²¹Ne in the d5/2–s1/2 shell model with a Gaussian force, spin 3/2

²¹Ne is modelled as two protons and three neutrons outside an inert ¹⁶O core, in the finite basis of the orbits 0d5/2 and 1s1/2 at ε = 0 and 0.9 MeV. They interact only through the force v exp(−r₁₂²/b²), for oscillator orbitals of length b, with v = −36, −24, 0 and 0 MeV in triplet-even, singlet-even, triplet-odd and singlet-odd states. Bound E, the lowest of the 32 levels with spin I = 3/2.

Bounds are rounded outwards (lower ones down, upper ones up). Gaps come from the printed numbers.

Diagonal elements of the interaction V, in MeV:
d5/2–d5/2, J = 0…5: −1.98, −1.74, −0.71, −1.44, −0.38, −2.82
d5/2–s1/2, J = 2, 3: −1.11, −2.78 (T = 0) and −1.11, 0 (T = 1)
s1/2–s1/2, J = 0, 1: −1.95, −2.93
Between J = 0 pairs in d5/2, s1/2, V ≈ [−1.98, −0.64; −0.64, −1.95].

Average over all determinants of protons (d5/2)², neutrons (d5/2)³. Pair counts times means of the unrounded V, isospin 0 then 1, are 3.5·(−2.207) + 6.5·(−0.595) for d5/2–d5/2. With Σε = 0, this centroid, taken without regard to spin, is −11.59.

H is the sum over 10 pairs of V + (ε₁ + ε₂)/4, whose lowest eigenvalues, with their (J, T), are at least −3.147 (3, 0), −2.866 (1, 0), −2.823 (5, 0) and −2.430 (0, 1). So E ≥ 10·(−3.147) ≥ −31.47.

Minimizing ⟨H⟩ over two-body density matrices that obey necessary conditions gives a lower bound. Coupled to good angular momentum, the matrix has 16 entries, with ⟨I²⟩ = 15/4 (which fixes the spin only on average) and ⟨T²⟩ ≥ 3/4. D, Q and G require ⟨O†O⟩ ≥ 0 for O = aa, a†a† and a†a, and T1 and T2 require ⟨O†O + OO†⟩ ≥ 0 for a†a†a† and a†a†a, in blocks labelled by the rank and isospin of O. Where a row's optimum clearly violates a block not yet imposed, one is named.
conditions | blocks, largest size | E ≥ | gap | violated eigenvalue | time
D | 8, 2 | −26.16 | 150% | G(1, 0): −0.91 | 7 ms
DQ | 16, 2 | −26.16 | 150% | G(1, 0): −0.91 | 10 ms
DG | 20, 3 | −20.53 | 54% | T2(3/2, 1/2): −0.17 | 20 ms
DQG | 28, 3 | −20.53 | 54% | T2(3/2, 1/2): −0.17 | 20 ms
+T1 | 40, 6 | −20.53 | 54% | T2(3/2, 1/2): −0.17 | 30 ms
+T2 | 55, 18 | −18.66 | 21% | – | 60 ms
From above, diagonalization (182 states, 10 ms) gives −17.41. So −18.66 ≤ E ≤ −17.41 MeV, with the lower bound from the +T2 row, whose own certificate isn't printed. Gaps to that upper bound are shares of 5.82 MeV, the trial state's gain below the centroid.

In the trial state, the DQG certificate's squares make up its gap of 3.12 MeV (G 83%, D 17%). Of its 12 G blocks, these matter most. Listed, from unrounded values, are the lowest eigenvalue at the DQ optimum, the MeV lost if the block is dropped, its squares' value in the trial state, and the main transitions in its leading square.
block | eigenvalue | loss | value | transitions
(3, 0) | −0.52 | 0.51 | 0.74 | 39% d5/2→d5/2, 33% d5/2→s1/2, 28% s1/2→d5/2
(1, 0) | −0.91 | 0.47 | 0.27 | 98% s1/2→s1/2
(1, 1) | −0.24 | 0.28 | 0.94 | 51% s1/2→s1/2, 49% d5/2→d5/2
(3, 1) | −0.005 | 0.10 | 0.63 | 58% d5/2→d5/2, 23% d5/2→s1/2, 19% s1/2→d5/2

The orbits' occupations (uncertified), and the number of pairs in the fullest J = 0 isotriplet:
optimum | d5/2 | s1/2 | pairs
DQ | 3.50 | 1.50 | 6.00
DQG | 3.63 | 1.37 | 2.19
+T1 | 3.63 | 1.37 | 2.19
+T2 | 3.67 | 1.33 | 1.78
diagonalization | 3.84 | 1.16 | 1.00

The lowest level of each of these spins, with the same H, has these two lower bounds and upper bound:
I | DQG | +T2 | E ≤
1/2 | −20.67 | −18.82 | −16.24
3/2 | −20.53 | −18.66 | −17.41
5/2 | −20.30 | −18.40 | −17.22
7/2 | −19.94 | −18.00 | −16.45
9/2 | −19.40 | −17.47 | −15.88
11/2 | −18.71 | −16.79 | −14.80
13/2 | −17.80 | −15.89 | −14.50
These figures can't order I = 1/2, 5/2, 7/2 or 9/2 against I = 3/2. Above the I = 3/2 level, I = 11/2 lies at 0.62 to 3.86 and I = 13/2 lies at 1.52 to 4.16 MeV.